Band bottom of a rectangular array of antidots with plane group p2mm

A particle in the infinite continuum has H = −∇²/(4π²) + V. The cell is spanned by perpendicular vectors of lengths 1 and 0.8. With centres in fractional coordinates, V = 25 in squares of side 0.2 (parallel to the axes) centred at (1/4, 0) and (3/4, 0); V = 25 in squares of side 0.1 (parallel to the axes) centred at (1/2, 1/4) and (1/2, 3/4); and V = 0 elsewhere. Bound its least energy E₀.

Bounds are rounded outwards (lower ones down, upper ones up), and each term in a sum's upper bound is rounded up. Percentage widths come from the printed numbers.

The squares fill f = 2×0.2²/0.8 ≈ 0.1000 and 2×0.1²/0.8 ≈ 0.02500 of the cell. So ⟨V⟩ ≈ 3.125, its variance is σ² ≈ 68.36, and 0 ≤ E₀ ≤ 3.13. Wave vectors are listed in the reciprocal basis, so exp(2πi G·r) is periodic for integers G = (h, j), and |G|² = h² + 1.5625j². The ground state is periodic, and every wave but the constant has kinetic energy t = |G|² ≥ 1. Temple's bound fails, since 1 doesn't exceed ⟨V⟩. Capping all those t at 1 lowers H to 1 + V minus the projector on the constant. So E is a lower bound if 1 + V − E is positive, with harmonic mean at least 1. At E = 0.12 that mean is 1/(0.1/25.88 + 0.025/25.88 + 0.875/0.88) ≈ 1.001.

The Fourier coefficients are V(G) = Σ V f F S, where F is the product of sin x/x at x = π × side × each Cartesian component of G, and S is the mean of exp(−2πi G·r) over the centres. Let w sum |V(G)|² over a set of equivalent G, so that by Parseval the w total σ². Among the first shells, it vanishes for (1, 1). Off the constant, H ≥ t, so by the Schur complement any E below 1 with Σ w/(t − E) ≤ ⟨V⟩ − E is a lower bound. Try E = −3.76, with F and w calculated from unrounded values:

G | count | t | F | S | w | w/(t + 3.76) ≤
(1, 0) | 2 | 1 | 0.935, 0.984 | 0, −1 | 0.7559 | 0.159
(0, 1) | 2 | 1.5625 | 0.900, 0.974 | 1, 0 | 10.132 | 1.904
(2, 0) | 2 | 4 | 0.757, 0.935 | −1, 1 | 3.4185 | 0.441
(2, 1) | 4 | 5.5625 | 0.681, 0.912 | −1, 0 | 11.607 | 1.246
(0, 2) | 2 | 6.25 | 0.637, 0.900 | 1, −1 | 2.117 | 0.212
(1, 2) | 4 | 7.25 | 0.596, 0.886 | 0, 1 | 1.225 | 0.112
(3, 0) | 2 | 9 | 0.505, 0.858 | 0, −1 | 0.5757 | 0.046

The remaining 38.529, or 56% of σ², has t ≥ 10.25 and adds at most 2.751. The total, 6.871, is under ⟨V⟩ − E ≥ 6.884, so E₀ ≥ −3.76, which is worse than 0.12, and even than min V.

Now keep all waves below t = Λ, and write [g] for a function's matrix in them. Schur's bound subtracts ([V²] − [V]²)/(Λ − E) from [V]. Capping the kinetic energy at Λ replaces [V] by [1/(Λ + V − E)]⁻¹ − Λ + E, since a positive g is at least [1/g]⁻¹. Either way, E is a lower bound if t plus that matrix has no eigenvalue below E.

waves | Λ | Ritz (upper) | Schur | capped | width/(⟨V⟩ − E₀) | time
1 | 1 | 3.13 | −6.28 | 0.12 | 117% | 3 ms
9 | 4 | 0.70 | −5.49 | 0.34 | 14% | 3 ms
23 | 10.25 | 0.61 | −1.65 | 0.47 | 5.4% | 4 ms
71 | 29 | 0.571 | 0.489 | 0.526 | 1.7% | 9 ms
199 | 80.6 | 0.5545 | 0.5426 | 0.5448 | 0.38% | 64 ms
603 | 239 | 0.5523 | 0.5499 | 0.5500 | 0.089% | 0.7 s

So 0.5500 ≤ E₀ ≤ 0.5523. From 71 waves on, the width falls about as Λ^−1.4. The Ritz state has kinetic energy 0.45, and 0.26% and 0.14% of its weight in the two sets of squares, which fill 10% and 2.5%.

Second-order perturbation theory has Σw/t ≈ 0.7559 + 6.4845 + 0.8546 + 2.0867 + 0.3387 + 0.1690 + 0.0640, plus at most 3.759. Its energy, in [−11.39, −7.62], is provably too low.

At other strengths:

V scaled by | ⟨V⟩ | capped, one wave | E₀ from 199 waves
−1 | −3.13 | −24.13 | [−18.06, −17.88]
0.25 | 0.78 | 0.10 | [0.365, 0.368]
1 | 3.13 | 0.12 | [0.5448, 0.5545]
4 | 12.50 | 0.12 | [0.632, 0.663]